Dicke model of 4 + 10 + 50 qubits with a direct dipole coupling

Qubits with Pauli matrices X, Y, Z form groups of N = 4, 10 and 50, and Σₛ sums over group s. They couple to an untruncated mode through q = a + a† and yₛ = ΣₛXᵢ/√Nₛ. In units of a's quantum,
H = a†a + 0.125Σ₁Zᵢ + 0.75Σ₂Zᵢ + Σ₃Zᵢ + 0.4qy₁ + 0.3qy₂ + 0.5qy₃ − 0.25y₁y₂.
Enclose the ground energy E over all spin sectors, and ⟨q²⟩.

Bounds are rounded outwards (lower ones down, upper ones up), and product states' energies are rounded up. Gaps come from the printed numbers.

With |A|² = A†A, a†a = |a − a†|²/4 + q²/4 − 1/2, so the commuting coordinates x = (q, y₁, y₂, y₃) have the potential xᵀKx/4, with K = [1, 0.8, 0.6, 1; 0.8, 0, −0.5, 0; 0.6, −0.5, 0, 0; 1, 0, 0, 0]. The qubits' splittings are Δ = 0.25, 1.5, 2. If each group were an oscillator (Holstein–Primakoff), the squared frequencies would be the eigenvalues of diag(1, 0.25, 1.5, 2)(K + diag(0, 0.25, 1.5, 2)), so z⁴ − 7.3125z³ + 12.909375z² − 1.485625z − 2.20125 = 0 and z ≈ −0.332, 0.585, 2.46, 4.60. A negative root means that ⟨X⟩ = 0 is unstable at large N, so there is no estimate. A product state with ⟨X⟩ = 0.996, 0.664, 0.354, and each mode in its best Gaussian state, gives E ≤ −60.633. Ritz's method on 3185 permutation-symmetric states about it gives E ≤ −60.740, a gain of C ≈ 0.107.

From below, subtract |A|²/4 for one operator A on each mode and each qubit, as if the ground state were a Gaussian in x.
For a: A = (a − a†) + 0.831q + 1.409y₁ + 0.326y₂ + 0.383y₃. Its commutator leaves (0.831 − 1)/2 = −0.0845.
For a qubit of group 1: A = −icY + 1.635(X − y₁/√4) + (0.043q + 0.165y₁ − 0.027y₂ − 0.01y₃)/√4. Its own X has the weight 1.635 + (0.165 − 1.635)/4 = 1.2675, so c = 0.25/1.2675 ≈ 0.19724 makes the commutator supply 0.125Z. In the sum over the group, Σ(X − y/√N)² = N − y² and its cross terms cancel, so the group costs 4(c² + 1.635²)/4 ≤ 2.713.
For a qubit of group 2: A = −icY + 1.42(X − y₂/√10) + (0.259q − 0.708y₁ + 1.379y₂ − 0.034y₃)/√10. Its own X has the weight 1.42 + (1.379 − 1.42)/10 = 1.4159, so c = 1.5/1.4159 ≈ 1.0594, and the cost is 10(c² + 1.42²)/4 ≤ 7.847.
For a qubit of group 3: A = −icY + 1.465(X − y₃/√50) + (0.489q − 0.398y₁ − 0.055y₂ + 1.413y₃)/√50. Its own X has the weight 1.465 + (1.413 − 1.465)/50 = 1.46396, so c = 2/1.46396 ≈ 1.36616, and the cost is 50(c² + 1.465²)/4 ≤ 50.158.
Let W's rows be the linear forms in x that end each A. What is left of K is
K + diag(0, 1.635², 1.42², 1.465²) − WᵀW = [0.001388, 0.00002, −0.000011, 0.000006; 0.00002, 0.001051, −0.000437, 0.000305; −0.000011, −0.000437, 0.004729, −0.000527; 0.000006, 0.000305, −0.000527, 0.001711].
That is positive semidefinite, with the nonzero pivots 0.0014, 0.0011, 0.0045, 0.0016, so E ≥ −0.0845 − 2.713 − 7.847 − 50.158 = −60.8025.

With more digits, and with parts of W left out:
restriction | lower bound | gap/C | time
no x in the mode's A (adiabatic) | −61.135 | 3.7 | 10 ms
W diagonal | −62.609 | 17 | 10 ms
no q in the qubits' A | −60.988 | 2.3 | 10 ms
no y in the mode's A | −61.126 | 3.6 | 10 ms
no restriction | −60.783 | 0.40 | 10 ms

Re-optimized squares give H + 0.01q² ≥ −60.507 and H − 0.01q² ≥ −61.106. Subtracting E ≤ −60.74 and dividing shows 23.3 ≤ ⟨q²⟩ ≤ 36.6 in the ground state, where a's vacuum has 1.

With one thing changed, and C taken afresh in each row:
change | product state's ⟨X⟩ | its energy | oscillator estimate | E | gap/C
mode–qubit couplings × 0.25 | 0, 0, 0 | −58.0000 | −58.0883 | [−58.0695, −58.0681] | 0.021
× 0.5 | 0.843, 0.236, 0.036 | −58.102 | unstable | [−58.208, −58.192] | 0.18
× 0.75 | 0.972, 0.397, 0.126 | −58.652 | unstable | [−58.767, −58.732] | 0.44
× 1.5 | 1, 0.943, 0.827 | −80.090 | unstable | [−80.251, −80.144] | 2.0
× 2 | 1, 0.983, 0.944 | −122.252 | unstable | [−122.373, −122.273] | 4.8
each N × 4 | 0.996, 0.664, 0.354 | −242.535 | unstable | [−242.681, −242.641] | 0.38
each N × 20 | 0.996, 0.664, 0.354 | −1212.678 | unstable | [−1212.823, −1212.785] | 0.36